Closed-form bounds for benzo[e]pyrene in the Hubbard model

The molecule is C₂₀H₁₂, with the SMILES c1ccc2c(c1)c1cccc3ccc4cccc2c4c31. Its 20 carbons, numbered in that order, have one π orbital each, and the 24 bonds are 1–2–3–4–5–6, 7–8–…–20, 1–6, 4–18, 5–7, 7–20, 11–20 and 14–19. The Hamiltonian is H = −t Σ hᵢⱼ + U Σ nᵢ↑nᵢ↓, where hᵢⱼ = Σσ (c†ᵢσ cⱼσ + h.c.) hops along a bond. Here t = 1 and U = 2, so energies are in units of t.

We bracket E₀, the lowest energy of this finite lattice model with 20 π electrons, from the bond graph and its spectrum. Working figures are rounded, while bounds come from interval arithmetic.

Bounds are rounded outwards (lower ones down, upper ones up), and working figures to the nearest. Gaps and percentages come from the printed bounds.

The graph is bipartite, with the 10 atoms 1, 3, 5, 8, 10, 12, 14, 16, 18 and 20 on one sublattice and 10 on the other, so by Lieb's theorem the ground state has spin 0. Its adjacency matrix A has no zero eigenvalues, and the eigenvalues are ±x, where y = x² solves y¹⁰ − 24y⁹ + 240y⁸ − … + 121 = 0. So x = 2.5935, 2.1036, 2.0151, 1.5559, 1.3509, 1.3339, 1 (twice), 0.7181 and 0.4970. Dropping the repulsion gives E₀ ≥ −2Σx ≥ −28.337.

At half filling the repulsion equals Σ(nᵢ − 1)². Shared equally among each atom's bonds, it leaves 24 dimers, whose lowest states are singlets at w/2 − √(w²/4 + 4), with w the mean of 2/degree over the two ends.

degrees | bonds | w | energy ≥
2 and 2 | 8 | 1 | −1.5616
2 and 3 | 8 | 5/6 | −1.6263
3 and 3 | 8 | 2/3 | −1.6943

These add up to −39.0576, worse than dropping the repulsion. Give each atom all of its repulsion and half of each hop. Its d neighbours act as one orbital with hopping √d/2, so that star's lowest energy is 0.5 − √(0.25 + d). With 12 of degree 2 and eight of degree 3, E₀ ≥ −12×1.0000 − 8×1.3028 = −22.4224.

Langer and Mattis's bound splits H − 10 by spin, into two copies of Tσ + 0.5Σsᵢ(nᵢσ − ½), where Tσ is one spin's hopping and sᵢ = 2nᵢ,−σ − 1 = ±1 is conserved. With s the diagonal matrix of those signs, each is at least −½tr√(A² + 0.25 − 0.5(As + sA)). Changing sign on one sublattice reverses only the last term, so by concavity it can be dropped:
E₀ ≥ 10 − tr√(A² + 0.25) ≈ 10 − 2(2.6413 + 2.1622 + 2.0762 + 1.6343 + 1.4405 + 1.4245 + 2×1.1180 + 0.8750 + 0.7050) = −20.3900, and the certified bound is E₀ ≥ −20.391.

From above, the free determinant has double occupancy 1/4 on each atom, so E₀ ≤ 10 − 2Σx ≤ −18.336.

The free determinant Φ can also be mixed with Σ(nᵢ↑ − ½)(nᵢ↓ − ½)Φ. Φ's bond orders pᵢⱼ = (sign A)ᵢⱼ are 0.638 (1–2), 0.689 (1–6), 0.604 (3–4), 0.562 (4–5), 0.427 (4–18), 0.624 (7–8), 0.539 (7–20), 0.653 (8–9), 0.683 (9–10), 0.585 (10–11), 0.505 (11–12), 0.532 (11–20), 0.775 (12–13) and 0.511 (19–20) up to symmetry. Before rounding, they have Σp⁴ = 3.351 over all pairs and Σp³ = 5.240 over bonds. By Wick's theorem the new state has norm² v = (20 + 2×3.351)/16 = 1.669, and lies (28.336 + 2×5.240)/(4v) = 5.814 above Φ. This two-state mixture has about −18.336 + 2.907 − √(2.907² + 4v), and gives E₀ ≤ −19.318.

With the two-state mixture, −20.391 ≤ E₀ ≤ −19.318, a gap of 5.6% of that state's binding energy from separate atoms. Redoing the closed-form constructions at other U gives:

U | E₀ ≥ | ≤ free determinant | ≤ two-state mixture | gap to the best of these
0.25 | −27.121 | −27.086 | −27.103 | 0.066%
0.5 | −25.975 | −25.836 | −25.906 | 0.27%
1 | −23.880 | −23.336 | −23.610 | 1.1%
3 | −17.648 | −13.336 | −15.273 | 16%
4 | −15.465 | −8.336 | −11.357 | 36%